The muonic molecule ddμ with rounded masses: bounding the angular correlation from both sides by a moment bootstrap

Particles 1, 2 and 3 move with masses 18, 18 and 1 and charges 1, 1 and −1, and their centre of mass is at rest. The distances of 1 and 2 from 3 are a and b, and from each other u. Throughout, ∇² stands for Σ∇ᵢ²/mᵢ and ∇f·∇g for Σ∇ᵢf·∇ᵢg/mᵢ, summed over the moving particles. E is the ground-state energy. In units with ħ = 1, in which the Coulomb energy of unit charges at unit distance is 1,
  H = −∇²/2 + V, with V = −1/a − 1/b + 1/u.
Take it as known from a trial state that E ≤ −0.5317. The trial state's other means are not bounds, however. The task is to bound the angular correlation in the exact state, without a basis set.

Use Hylleraas's coordinates s = a + b, t = a − b and u. Let p = ab, and let c = (a² + b² − u²)/(2ab) be the cosine of the angle at 3. So V = 1/u − s/p, and the configurations are |t| ≤ u ≤ s. The lowest state is unique and has no nodes, so it is a function of s, t and u that is even in t. With Δ = ∇²,
  |∇s|² = 19/9 + 2c, |∇t|² = 19/9 − 2c, |∇u|² = 1/9, ∇s·∇t = 0, ∇s·∇u = s(1 − c)/(18u), ∇t·∇u = t(1 + c)/(18u), Δs = 19s/(9p), Δt = −19t/(9p), Δu = 2/(9u).
The quantity to bound is the mean of O = c. In the trial state, which comes from a large variational calculation, this mean is about 0.182 (computed).

Let ψ be the lowest state, ⟨X⟩ the mean of X with weight |ψ|², and g = ∇ ln ψ. For any function f, ⟨f(H − E)⟩ = 0, which after integrating by parts reads
  ⟨f|g|²/2 + f(V − E) − Δf/4⟩ = 0.
For any vector field Y, integrating by parts gives
  ⟨Y·g + div Y/2⟩ = 0,
where div(h∇v) = ∇h·∇v + hΔv. Here Y and ∇f must stay bounded near the charges, have no jumps, and grow at most like a power, so that no boundary term is left. The bootstrap keeps a few of these identities, forgets that they come from a wave function, and allows any probability distribution of the configuration and of g that satisfies them. The bound is the most extreme mean of any allowed distribution. An identity that this distribution already satisfies can't improve it alone. One that it violates may not either, if other distributions tie with it. To prove a bound, add the identities with multipliers, so that f and Y become sums, and κ multiplies the virial theorem, ⟨|g|²/2 − V′/2⟩ = 0, where V′ is the derivative of V with respect to a dilation, which multiplies each term by its degree in length. Completing the square in g gives
  ⟨f(V − E) − κV′/2 − Δf/4 + div Y/2 − |Y|²/(2(f + κ))⟩ ≤ 0, provided that f ≥ 0 and f + κ ≥ 0.
As f ≥ 0, this stays true with E raised to −0.5317. Call the function in these brackets U. Then if O + U ≥ C everywhere, ⟨O⟩ ≥ C, and if O − U ≤ C everywhere, ⟨O⟩ ≤ C. “Proved” means that this was verified rigorously for all configurations by Bernstein subdivision. Proved bounds are rounded outwards. Limits are for ε → 0⁺, and a vanishing probability can still add to a mean that is large there. The distributions are rounded, so they meet even the kept identities only to within about 3% of their terms.

Each round scans a list of 25 simple identities for single additions, taking each f with its matching Y. It also looks for groups, by adding all the identities up to some degree and, if they gain, dropping the least useful in turn. It sets aside additions that gain too little, are numerically doubtful, or would bring more than 8 new identities or 18 in all. Of the rest it keeps the one with the largest estimate of ln(old gap/new gap)/(n + 1), even if another has a better bound. Here n is the number of identities added, and the gap is to the trial state's mean of O. Any other additions shown are picked afterwards, and only if their bounds are worse and don't nearly tie. The tests on the distributions also come afterwards, and play no part in the choice.

First the lower bound. Start with (1) and (2):
  (1) f = 1: ⟨|g|²⟩/2 + ⟨1/u⟩ − ⟨s/p⟩ − E = 0.
  (2) Y = ∇s: ⟨∇s·g⟩ + 19⟨s/p⟩/18 = 0.
With f = 1.11 and Y = 1.06∇s, ⟨O⟩ ≥ −0.5 is proved.
The allowed distribution with the smallest ⟨O⟩ is about this one (computed), which no wave function has:
  probability 0.64 at s = 1/ε, t = 0, u = 1/ε (both far away, in line on opposite sides of 3), with g = −0.955∇s
  probability 0.36 at s = 2/ε, t = 0, u = 1/ε (both far away, 60° apart as seen from 3), with g = −0.955∇s
  probability 0.53ε at s = 2 + ε, t = 2, u = 2 (particle 2 at 3, in line on the same side of 3), with g = −0.955∇s

Round 1. Some of the candidate identities, tested on this distribution with E = −0.5317:
  (3) f = s: ⟨s|g|²⟩/2 + ⟨s/u⟩ − 19⟨s/p⟩/36 − ⟨s²/p⟩ − E⟨s⟩ = 0.
    Here the left side tends to +∞.
  (4) Y = s∇s: ⟨s∇s·g⟩ + 19/18 + 19⟨s²/p⟩/18 + ⟨c⟩ = 0.
    Here the left side tends to −∞.
  (5) Y = ∇u: ⟨∇u·g⟩ + ⟨1/u⟩/9 = 0.
    Here the left side is −0.0870 + 0 ≈ −0.0870.
  (6) f = u: ⟨u|g|²⟩/2 − ⟨1/u⟩/18 + 1 − ⟨su/p⟩ − E⟨u⟩ = 0.
    Here the left side tends to +∞.
  (7) Y = u∇s: ⟨u∇s·g⟩ + ⟨s(1 − c)/u⟩/36 + 19⟨su/p⟩/18 = 0.
    Here the left side tends to −∞.
  (8) Y = t∇t: ⟨t∇t·g⟩ + 19/18 − 19⟨t²/p⟩/18 − ⟨c⟩ = 0.
    Here the left side is 0 + 1.06 − 2.24 + 0.46 ≈ −0.72.
  (9) The virial theorem, from ⟨[H, G]⟩ = 0 for the generator G of dilations: ⟨|g|²⟩/2 + ⟨1/u⟩/2 − ⟨s/p⟩/2 = 0.
    Here the left side is 0.543 + 0 − 0.530 ≈ 0.013.
Adding identities to those kept so far would give (computed):
  (3) and (4): no gain (meaning under about 1% of what is left to gain)
  (5): ⟨O⟩ ≥ −0.43
  (6), (7) and (8): ⟨O⟩ ≥ −0.07
  (9): no gain
Keep (6), (7) and (8). Leaving one of them out would give, for example (computed):
  (6) and (7) alone: no gain
  (6) and (8) alone: no gain
With f = 1.18 + 0.4u and Y = (1.2 + 0.2u)∇s − 0.2t∇t, ⟨O⟩ ≥ −0.09 is proved.
The allowed distribution with the smallest ⟨O⟩ is about this one (computed), which no wave function has:
  probability 0.871 at s = 4.93, t = 3.03, u = 4.14 (93° apart as seen from 3), with g = −0.715∇s + 0.21∇t
  probability 0.11 at s = 5.02, t = 3.02, u = 4.17 (92° apart as seen from 3), with g = −0.714∇s + 0.21∇t
  probability 0.019 at s = 3, t = 1.5, u = 3 (in line on opposite sides of 3), with g = −0.756∇s + 0.13∇t
  probability 0.0034ε² at s = 1/ε + ε, t = 1/ε, u = 1/ε (particle 2 at 3, particle 1 far away, in line on the same side of 3), with g = −0.5∇s + 0.5∇t

Round 2. Some of the candidate identities, tested on this distribution with E = −0.5317:
  (5) as above.
    Here the left side is −0.0424 + 0.0270 ≈ −0.0154.
  (10) Y = u∇u: ⟨u∇u·g⟩ + 1/6 = 0.
    Here the left side is −0.174 + 0.167 ≈ −0.007.
  (11) f = u²: ⟨u²|g|²⟩/2 − 1/6 + ⟨u⟩ − ⟨su²/p⟩ − E⟨u²⟩ = 0.
    Here the left side tends to −∞.
  (12) Y = u²∇s: ⟨u²∇s·g⟩ + ⟨s(1 − c)⟩/18 + 19⟨su²/p⟩/18 = 0.
    Here the left side tends to +∞.
  (13) Y = u²∇u: ⟨u²∇u·g⟩ + 2⟨u⟩/9 = 0.
    Here the left side is −0.715 + 0.916 ≈ 0.201.
  (14) Y = tu∇t: ⟨tu∇t·g⟩ + ⟨t²(1 + c)/u⟩/36 + 19⟨u⟩/18 − 19⟨t²u/p⟩/18 − ⟨uc⟩ = 0.
    Here the left side tends to −∞.
  (15) f = t²: ⟨t²|g|²⟩/2 − 19/18 + ⟨t²/u⟩ + 19⟨t²/p⟩/18 + ⟨c⟩ − ⟨st²/p⟩ − E⟨t²⟩ = 0.
    Here the left side tends to −∞.
  (16) Y = t²∇s: ⟨t²∇s·g⟩ + 19⟨st²/p⟩/18 = 0.
    Here the left side tends to +∞.
Adding identities to those kept so far would give (computed):
  (5), (10), (11), (12), (13), (14), (15) and (16): ⟨O⟩ ≥ 0.050
  (5): ⟨O⟩ ≥ −0.068
  (10): no gain
Keep (5), (10), (11), (12), (13), (14), (15) and (16). Leaving one of them out would give, for example (computed):
  (5), (10), (11), (12), (13), (14) and (16) alone: ⟨O⟩ ≥ −0.023
  (5), (10), (11), (12), (13), (14) and (15) alone: ⟨O⟩ ≥ −0.006
With f = 1.715 + 0.77u + 0.09t² + 0.0401u² and Y = (1.66 + 0.4u + 0.05t² + 0.014u²)∇s + (−0.24t − 0.06tu)∇t + (−6 + 2u + 0.01u²)∇u, ⟨O⟩ ≥ 0.044 is proved.
One more round was tried, but did not end in a better proved bound.

Now the upper bound. Start with (1) and (2).
These alone give nothing beyond the range of O itself (computed).

Round 1. Adding identities to those kept so far would give (computed):
  (6), (7), (8) and (10): ⟨O⟩ ≤ 0.59
  (6) and (7): no gain
  (9): no gain
Keep (6), (7), (8) and (10). Leaving one of them out would give, for example (computed):
  (6), (7) and (8) alone: ⟨O⟩ ≤ 0.65
  (6), (7) and (10) alone: no gain
With f = 0.08 + 1.26u and Y = (0.2 + 0.6u)∇s − 0.6t∇t + 0.7u∇u, ⟨O⟩ ≤ 0.6 is proved.
One more round was tried, but did not end in a better proved bound.

Together, 0.044 ≤ ⟨O⟩ ≤ 0.6.